Stability against breakup of charges (−1, −1, −1, −1, +3) of masses (10, 10, 1.5, 1.5, 1) in a plane

Five point charges move in a continuous plane, with H = Σ pᵢ²/2mᵢ + Σᵢ<ⱼ qᵢqⱼ/rᵢⱼ and ħ = 1. Particles 1 to 5 have charges −1, −1, −1, −1, +3 and masses 10, 10, 1.5, 1.5, 1. E is the bottom of the spectrum, at zero total momentum, with identical particles symmetric in space. Labels such as 15 name groups of particles. Is there a bound state, and by how much?

All bounds are rounded outwards (lower ones down, upper ones up). Percentages come from the printed numbers and, except the first trial function's, are rounded down.

By the HVZ theorem the continuum starts at the lowest breakup into two fragments. A trial energy proves binding only against lower bounds on those. A fragment with no attraction counts as 0, and a pair with attraction −g/r and ν = 1/mᵢ + 1/mⱼ has −2g²/ν. Triples are bounded below by a verified local energy (Barta) or by their pairs, and quadruples by a splitting into triples. Upper bounds come from Gaussians or from their own breakups. Rounded outwards:
15, 25: g = 3, ν = 1.1, energy [−16.364, −16.363]
35, 45: g = 3, ν = 5/3, energy −10.8
125: [−31.805, −31.672], at least 93% below its pair 15
135, 145, 235, 245: [−24.407, −24.334], at least 48% below its pair 15
345: [−18.532, −18.483], at least 71% below its pair 35
1235, 1245: [−37.192, −34.892]
1345, 2345: [−29.865, −28.387]

The breakups, up to symmetry, are:
fragments | their charges | energy
1235 + 4 | 0, −1 | [−37.192, −34.892]
125 + 34 | +1, −2 | [−31.805, −31.672]
1345 + 2 | 0, −1 | [−29.865, −28.387]
135 + 24 | +1, −2 | [−24.407, −24.334]
345 + 12 | +1, −2 | [−18.532, −18.483]
134 + 25 | −3, +2 | [−16.364, −16.363]
123 + 45 | −3, +2 | −10.8
1234 + 5 | −4, +3 | 0
The lowest is 1235 + 4.

A first trial function is exp(−Σ aᵢⱼrᵢⱼ²), with a₁₅ = a₂₅ = 9.0, a₃₅ = a₄₅ = 0.32 and the rest zero. Its kinetic energy is Σaν ≈ (2 × 9.0 × 1.1 + 2 × 0.32 × 5/3) ≈ 20.9. Each ⟨1/r⟩ is √(2π/Ω), where Ω is the pair's resistance in a network of conductances aᵢⱼ: Ω₁₂ = 0.2222, Ω₁₃ = Ω₁₄ = Ω₂₃ = Ω₂₄ = 3.236, Ω₁₅ = Ω₂₅ = 0.1111, Ω₃₄ = 6.250, Ω₃₅ = Ω₄₅ = 3.125. The potential energy is 5.318 + 4 × 1.393 − 6 × 7.520 + 1.003 − 6 × 1.418 ≈ −41.7. The total, about −20.8, is 44% short of −37.192.

Sums of such Gaussians, symmetrized and with every aᵢⱼ locally optimized as a random search adds terms, under a growing cap on their widths, give in ball arithmetic the upper bounds U. Margins are relative, and rounded down.
Gaussians | U | margin below −37.192 | below −34.892 (no proof) | seconds
1 | −28.4 | −23.7% | −18.7% | 0.02
4 | −34.0 | −8.59% | −2.56% | 0.1
12 | −35.1 | −5.63% | 0.596% | 0.4
35 | −35.397 | −4.83% | 1.44% | 1.3
100 | −35.451 | −4.69% | 1.60% | 4.9
300 | −35.459 | −4.66% | 1.62% | 32

The best U is 0.57 below the fragments' own upper bound, but two upper bounds prove nothing. Binding stays unproved until 1235 + 4 can be shown to lie above −35.459. A separate splitting of H into triples gives E ≥ −40.87, so the binding energy is at most 5.98.

In the last trial state (⟨1/r⟩ is rounded so as to raise the energy, and ⟨r⟩ is uncertified):
pairs | qᵢqⱼ | ⟨1/r⟩ | ⟨r⟩ | ⟨r⟩ of the pair alone
12 | +1 | 8.4129 | 0.175 | –
13, 14, 23, 24 | +1 | 3.4954 | 0.546 | –
15, 25 | −3 | 11.666 | 0.164 | 0.183
34 | +1 | 1.9695 | 0.834 | –
35, 45 | −3 | 4.2143 | 0.538 | 0.278